Casimir bounds for Cu₁₁Ni₂ as a pair of 6-rings joined through a linking site

Sites 1, 7 are Ni²⁺ (s = 1); sites 2…6, 8…13 are Cu²⁺ (s = 1/2). H = Σ J Sᵢ·Sⱼ over 14 bonds (model values, cm⁻¹):
J = 30 on 2–3, 3–4, 4–5, 5–6, 8–9, 9–10, 10–11, 11–12
J = 20 on 1–2, 1–6, 1–13, 7–8, 7–12, 7–13
Bound E₀, the lowest of its 18,432 energies, by splitting H into solvable pieces.

Bounds are rounded outwards (lower ones down, upper ones up). Gaps, the slack and its shares come from the printed numbers.

If H is a sum of pieces, E₀ is at least the sum of their lowest eigenvalues. S(A) sums the spins on the sites A, so S(A)² = Σ s(s+1) + 2Σ Sᵢ·Sⱼ. Two such spins of sizes a and b, coupled to c (written a ⊗ b → c), have S(A)·S(B) = [c(c+1) − a(a+1) − b(b+1)]/2. Images are under the 8 symmetries generated by (8 12)(9 11), (2 6)(3 5) and (1 7)(2 8)(3 9)(4 10)(5 11)(6 12).

Minimizing each bond, E₀ ≥ −6×20×(1/2)×(1 + 1) − 8×30×(1/2)×(1/2 + 1) = −300. That would need S₁·S(2,6,13) = −3×1 = −3, below its minimum −2.5.

A star is a site with some of its neighbours. A linear program shares the couplings among stars:
  20 S₂·S(1,3) ≥ −20×(1/2)×(3/2 + 1) = −25; likewise S₆·S(1,5), S₈·S(7,9) and S₁₂·S(7,11)
  10 S₃·S(2,4) ≥ −10×(1/2)×(1 + 1) = −10; likewise S₅·S(4,6), S₉·S(8,10) and S₁₁·S(10,12)
  20 S₄·S(3,5) ≥ −20×(1/2)×(1 + 1) = −20; likewise S₁₀·S(9,11)
  20 S₁₃·S(1,7) ≥ −20×(1/2)×(2 + 1) = −30
Pairs in several pieces get their full J: 20 + 10 = 30 on 2–3, 3–4 (and pairs equivalent by symmetry). So E₀ ≥ −4×25 − 4×10 − 2×20 − 30 = −210.

Any state's mean energy bounds E₀ from above. A collinear state with 2, 4, 6, 8, 10, 12, 13 down satisfies every bond and gives −6×10 − 8×7.5 = −120. In a coupled state Sᵢ acts as gᵢS(A) (projection theorem), with g = 1 at first. Joining A to B adds the energy K times the product S(A)·S(B), where K = Σ J gᵢgⱼ over the bonds between them:
  Align S(2,6) to 1: g = 1/2.
  Align S(3,5) to 1: g = 1/2.
  Align S(8,12) to 1: g = 1/2.
  Align S(9,11) to 1: g = 1/2.
  S(3,5) with S₄, 1 ⊗ 1/2 → 1/2: product (0.75 − 2 − 0.75)/2 = −1, K = 2×30×(1/2) = 30, energy −30; g scales by (2 − 1)/0.75 = 4/3 and −1/3.
  S(9,11) with S₁₀, 1 ⊗ 1/2 → 1/2: product (0.75 − 2 − 0.75)/2 = −1, K = 2×30×(1/2) = 30, energy −30; g scales by (2 − 1)/0.75 = 4/3 and −1/3.
  S₁ with S(3,4,5), 1 ⊗ 1/2 → 3/2: product (3.75 − 2 − 0.75)/2 = 0.5, K = 0, energy 0; g scales by (2 + 0.5)/3.75 = 2/3 and 1/3.
  S₇ with S(9,10,11), 1 ⊗ 1/2 → 3/2: product (3.75 − 2 − 0.75)/2 = 0.5, K = 0, energy 0; g scales by (2 + 0.5)/3.75 = 2/3 and 1/3.
  S(7,9,10,11) with S(8,12), 3/2 ⊗ 1 → 1/2: product (0.75 − 3.75 − 2)/2 = −2.5, K = 2×20×(1/2)×(2/3) + 2×30×(2/9)×(1/2) = 20, energy −50; g scales by (3.75 − 2.5)/0.75 = 5/3 and −2/3.
  S(1,3,4,5) with S(2,6), 3/2 ⊗ 1 → 1/2: product (0.75 − 3.75 − 2)/2 = −2.5, K = 2×20×(1/2)×(2/3) + 2×30×(2/9)×(1/2) = 20, energy −50; g scales by (3.75 − 2.5)/0.75 = 5/3 and −2/3.
  S(1…6) with S(7…12), 1/2 ⊗ 1/2 → 1: product (2 − 0.75 − 0.75)/2 = 0.25, K = 0, energy 0; g scales by 1/2 and 1/2.
  S(1…12) with S₁₃, 1 ⊗ 1/2 → 1/2: product (0.75 − 2 − 0.75)/2 = −1, K = 2×20×(5/9) = 200/9, energy −200/9.
So E₀ ≤ −2×30 − 2×50 − 200/9 = −1640/9, with S = 1/2.

method | certified E₀ | relative gap to −193.98
14 bonds | ≥ −300.00 | 55%
+ 19 stars | ≥ −210.00 | 8.3%
+ mixtures of S(A)², S(B)², S(A)·S(B) on pairs, ≤ 6 connected sites, stars or bicliques (<0.1 s) | ≥ −210.00 | 8.3%
SDP, ⟨O†O⟩ ≥ 0 for O linear in the spins (23 moments, <0.1 s) | ≥ −326.97 | 69%
SDP, O quadratic (461 moments, 0.3 s) | ≥ −194.92 | 0.48%
collinear | ≤ −120.00 | 38%
coupled | ≤ −182.22 | 6.1%
diagonalization (blocks ≤ 1023, 0.6 s) | −193.99 to −193.98 | 0

Uncertified ⟨Sᵢ·Sⱼ⟩, averaged over images, in the ground state (coupled state in brackets): −0.722 (−0.833) on 1–2, −0.686 (−0.556) on 1–13, −0.444 (−0.278) on 2–3, −0.462 (−0.500) on 3–4. The last split's slack, −193.98 + 210 = 16.02, divides among its pieces by how far their means in that state (from unrounded correlations) exceed their minima:
piece | mean | minimum | share with images
20 S₂·S(1,3) | −23.33 | −25 | 42%
10 S₃·S(2,4) | −9.06 | −10 | 23%
20 S₄·S(3,5) | −18.47 | −20 | 19%
20 S₁₃·S(1,7) | −27.46 | −30 | 16%

Diagonalization finds S = 1/2 for the ground state. It puts other total spins, led by 3/2, above −176.08, so at least 17.9 cm⁻¹ higher.